Choosing moments to bound the energy of 5-aminopentadienal in the Hubbard model

The molecule is C₅H₇NO, with the SMILES NC=CC=CC=O. Its seven heavy atoms, numbered in that order, have one π orbital each, and the six bonds are 1–2–…–7. The Hamiltonian is H = −t Σ hᵢⱼ + Σ εᵢnᵢ + U Σ nᵢ↑nᵢ↓, where hᵢⱼ = Σσ (c†ᵢσ cⱼσ + h.c.) hops along a bond. Here t = 1 and U = 2, so energies are in units of t. The site energy εᵢ is −2.5 on nitrogen 1, −1 on oxygen 7, and 0 elsewhere.

E₀ is the lowest energy of this finite lattice model with eight π electrons. Which of 10 families of constraints raise a lower bound on it most cheaply?

Bounds are rounded outwards (lower ones down, upper ones up). Unless stated otherwise, gaps and percentages come from the printed numbers.

The Hückel levels are −2.900, −1.929, −1.418, −0.590, 0.348, 1.199 and 1.789, so eight free electrons close a shell below a gap of 0.938, at a total of −13.67. With the interaction, the best determinant found gives E₀ ≤ −8.63827, and a Lanczos vector of spin 0 over 1225 determinants gives E₀ ≤ −9.06386. Their difference, 0.42559, serves as the correlation energy.

A ground state makes the matrix ⟨A†B⟩ positive semidefinite for A, B in any list of operators, and has ⟨A†(Σnᵢ − 8)⟩ = 0, so the least ⟨H⟩ under these conditions is a lower bound. The first list has 1, cᵢσ, nᵢ, nᵢ↑nᵢ↓, cᵢ↑cᵢ↓, the spins Sᵢ and their adjoints. Averaging over spin rotations leaves 161 unknown moments, and the bound is −11.39081. No state has the optimal moments found. They make atom 6 empty, single and double with probabilities p₀ = 0.000, p₁ = 1.000 and p₂ = 0.000, for which Cauchy–Schwarz limits √(⟨h₅₆⟩² + ⟨h₆₇⟩²) to √(8p₁)(√p₀ + √p₂) = 0.00, yet they have √(1.027² + 1.682²) = 1.97.

At atom 2 the equations of motion are
  [c₂↑, H] = −c₁↑ − c₃↑ + 2n₂↓c₂↑,
  [n₂↓c₂↑, H] = 2n₂↓c₂↑ − (n₂↓c₁↑ − S⁻₂c₁↓ + c†₁↓c₂↑c₂↓) − (n₂↓c₃↑ − S⁻₂c₃↓ + c†₃↓c₂↑c₂↓).
They suggest some of these 10 candidates, each taken together with adjoints, spin-rotated images and i ↔ j:
- Hubbard operators: nᵢ↓cᵢ↑ on the 7 atoms
- hops: Σσ c†ᵢσ cⱼσ on the 6 bonds
- triplet pairs: cᵢ↑cⱼ↑ on the 6 bonds
- spin-dressed electrons: Sᶻᵢcⱼ↑ + S⁻ᵢcⱼ↓ on the 6 bonds
- charge-dressed electrons: nᵢcⱼ↑ on the 6 bonds
- assisted hops: Σσ (nᵢ,−σ − ½)c†ᵢσ cⱼσ on the 6 bonds
- spin-dressed Hubbard operators: Sᶻᵢ(nⱼ↓ − ½)cⱼ↑ + S⁻ᵢ(nⱼ↑ − ½)cⱼ↓ on the 6 bonds
- distant charge dressings: nᵢcₖ↑ on the 5 pairs i, k two bonds apart
- three-site operators: the spin-½ parts of c†cc, one factor per atom, on the 5 connected triples
- three-site density matrices: ρ ⪰ 0 on the 5 connected triples

Each round tries every candidate left. The table gives the share of the remaining gap that it closes, and in brackets the moments that it adds. Of those that close at least 2% and a third of the round's largest share, the best per added moment is kept. A row ends when its family is kept. We stop after six rounds. Figures for sets whose bounds aren't printed use unrounded values.

candidate | round 1 | round 2 | round 3 | round 4 | round 5 | round 6
Hubbard operators | 89% (63)
hops | 43% (102) | 0% (90) | 2% (90) | 0% (90) | 0% (60) | 0.2% (52)
triplet pairs | 0% (15) | 0% (15) | 0% (15) | 0% (15) | 0% (10) | 0% (10)
spin-dressed electrons | 0% (133) | 65% (175)
charge-dressed electrons | 56% (133) | 39% (175) | 25% (260) | 13% (350) | 15% (280) | 26% (336)
assisted hops | 45% (273) | 3% (250) | 5% (250) | 4% (240) | 0% (160) | 0.1% (144)
spin-dressed Hubbard operators | 0% (153) | 32% (175) | 40% (235)
distant charge dressings | 1% (102) | 11% (137) | 9% (229) | 15% (287) | 18% (237)
three-site operators | 0% (436) | 23% (571) | 49% (806) | 46% (1016) | 49% (896) | 49% (1048)
three-site density matrices | 84% (373) | 51% (340) | 43% (285) | 40% (250)

round | added | moments | largest block | seconds for the kept set | E₀ ≥ | gap/correlation energy
1 | Hubbard operators | 224 | 14 | 0.08 | −9.31180 | 58%
2 | spin-dressed electrons | 399 | 26 | 0.2 | −9.15185 | 21%
3 | spin-dressed Hubbard operators | 634 | 38 | 0.5 | −9.11645 | 12%
4 | three-site density matrices | 884 | 38 | 1.5 | −9.09563 | 7.5%
5 | distant charge dressings | 1121 | 48 | 2.4 | −9.09004 | 6.2%
6 | charge-dressed electrons | 1457 | 60 | 4.9 | −9.08327 | 4.6%

The spin-dressed electrons work together with the Hubbard operators: they raise the bound by under 0.001 in round 1, but by 0.15995 in round 2. Once the Hubbard operators are in, the gain from three-site density matrices falls from 1.953 to 0.127. Leaving one family out of the final set multiplies its gap by 2.9 (Hubbard operators), 1.73 (spin-dressed electrons), 1.36 (spin-dressed Hubbard operators), 1.52 (three-site density matrices), 1.40 (distant charge dressings) and 1.35 (charge-dressed electrons).

Here are some uncertified moments of the optima found, beside the trial state's. Spin correlations are left out where the energy needn't fix them yet.

moment | round 1 | round 2 | round 6 | trial state
⟨n₁⟩ | 1.814 | 1.840 | 1.838 | 1.842
⟨n₂⟩ | 0.940 | 0.935 | 0.931 | 0.931
⟨n₃⟩ | 1.036 | 1.056 | 1.066 | 1.069
⟨n₄⟩ | 0.979 | 0.968 | 0.962 | 0.959
⟨n₅⟩ | 1.018 | 1.027 | 1.031 | 1.032
⟨n₁↑n₁↓⟩ | 0.816 | 0.843 | 0.842 | 0.845
⟨n₂↑n₂↓⟩ | 0.104 | 0.132 | 0.139 | 0.140
⟨n₃↑n₃↓⟩ | 0.175 | 0.202 | 0.212 | 0.216
⟨n₄↑n₄↓⟩ | 0.132 | 0.146 | 0.155 | 0.158
⟨n₅↑n₅↓⟩ | 0.143 | 0.176 | 0.189 | 0.194
⟨h₁₂⟩ | 0.869 | 0.794 | 0.801 | 0.796
⟨h₂₃⟩ | 1.362 | 1.446 | 1.462 | 1.479
⟨h₃₄⟩ | 1.089 | 1.039 | 1.012 | 0.995
⟨h₄₅⟩ | 1.283 | 1.357 | 1.408 | 1.418
⟨h₅₆⟩ | 1.050 | 1.029 | 0.996 | 0.980
⟨S₁·S₂⟩ | – | −0.065 | −0.065 | −0.064
⟨S₂·S₃⟩ | – | −0.335 | −0.330 | −0.334
⟨S₃·S₄⟩ | – | −0.192 | −0.156 | −0.145
⟨S₄·S₅⟩ | – | −0.325 | −0.313 | −0.311

The mean occupations per one-electron orbital, each rounded on its own, are:

level | round 1 | round 2 | round 6 | trial state
−2.900 | 1.987 | 1.984 | 1.984 | 1.984
−1.929 | 1.960 | 1.945 | 1.943 | 1.942
−1.418 | 1.931 | 1.913 | 1.918 | 1.922
−0.590 | 1.650 | 1.823 | 1.859 | 1.871
0.348 | 0.368 | 0.219 | 0.178 | 0.162
1.199 | 0.066 | 0.073 | 0.074 | 0.070
1.789 | 0.037 | 0.043 | 0.045 | 0.049

With the multipliers checked in interval arithmetic, the families kept give −9.08327 ≤ E₀ ≤ −9.06386.